Nucleation of superconductivity in a film in a stepped magnetic field

The linearized Ginzburg–Landau operator H = −∂²/∂x² + (−i∂/∂y − A(x))² + V(x) acts in the continuum strip, with ∂ψ/∂x = 0 at x = 0 and ∂ψ/∂x = 0 at x = 1.5. The field B = A′ is 2 for 0 < x < 0.5 and 1 for 0.5 < x < 1.5, and A(0) = 0. V is 0.5 for 0 < x < 0.5, and otherwise 0. Enclose E, the bottom of the spectrum.

Bounds are rounded outwards (lower ones down, upper ones up), and the least values of G and the parabolas' minima are rounded down. Gaps come from the printed numbers.

Here A = 2x and x + 0.5 in turn. For ψ = e^(iky)f(x), the potential for f is (A − k)² + V, with lowest level E(k).

From above, take f = 10 + 3x − x² on 0 < x < 1.5.
x | ∫f² | ∫f′² | ∫Af² | ∫A²f²
0 to 0.5 | 13669/240 | 19/6 | 28403/960 | 67481/3360
0.5 to 1.5 | 34103/240 | 4/3 | 34419/160 | 188919/560
The best k is ⟨A⟩ ≈ 1.229366, with energy 0.0226 + 1.7957 − 1.5113 + 0.1431 (the last from V), so E ≤ 0.451.

At k = 1.2, for any continuous F, expanding ∫(f′ + Ff)² ≥ 0 bounds E(k) by the least of G = F′ − F² + (A − 1.2)² + V.
x | F | G | least
0 to 0.25 | −0.68x | 1.26 − 4.8x + 3.5376x² | 0.281
0.25 to 0.5 | −0.12 − 0.2x | 1.7256 − 4.848x + 3.96x² | 0.291
0.5 to 0.75 | −0.38 + 0.32x | 0.6656 − 1.1568x + 0.8976x² | 0.292
0.75 to 1 | −0.38 + 0.32x | 0.6656 − 1.1568x + 0.8976x² | 0.302
1 to 1.25 | −0.26 + 0.2x | 0.6224 − 1.296x + 0.96x² | 0.286
1.25 to 1.5 | −0.01 | 0.4899 − 1.4x + x² | 0.302
The boundary terms have the right sign, as F(0) = 0 ≥ 0 and F(1.5) = −0.01 ≤ 0, so E(1.2) ≥ 0.281, against an uncertified estimate of 0.445.

A ranges from 0 to 2, and beyond those k the potential only rises. In between, E(k) − k² is a minimum of functions linear in k, so it's concave and lies above its chords. Fine step potentials bound E(k) at each node:
k | E(k) ≥ | parabola below E back to the last node (rounded) | its minimum
0 | 1.628 | – | –
1 | 0.491 | k² − 2.1370k + 1.6280 | 0.491 at 1
1.2 | 0.445 | k² − 2.4300k + 1.9210 | 0.445 at 1.2
1.4 | 0.461 | k² − 2.5200k + 2.0290 | 0.441 at 1.26
2 | 0.890 | k² − 2.6850k + 2.2600 | 0.461 at 1.4
The weakest stretch, 1.2 to 1.4, gives E ≥ 0.441.

Finite elements at k = 1.248 give E ≤ 0.44372. Adding nodes where the bound is weakest, with each E(k) bounded to five places:
nodes | weakest k | lower | gap/max abs(B) | seconds
2 | 1.18 | 0.22 | 0.11 | 0.03
4 | 1.09 | 0.4339 | 0.0049 | 0.05
7 | 1.25 | 0.44360 | 6.0e-5 | 0.08
With 7 nodes, the parabolas stay above the unrounded upper bound outside [1.2, 1.4], so any minimizing k lies there.

At k = 1.248, ⟨x⟩ ≈ 0.81, ⟨(A − k)²⟩ ≈ 0.277 and E″ ≈ 1.5, and the regions hold 0.2690 and 0.7310 of the state (uncertified). The commutator bound H ≥ B + V ≥ 1 is false here, as it omits a boundary term.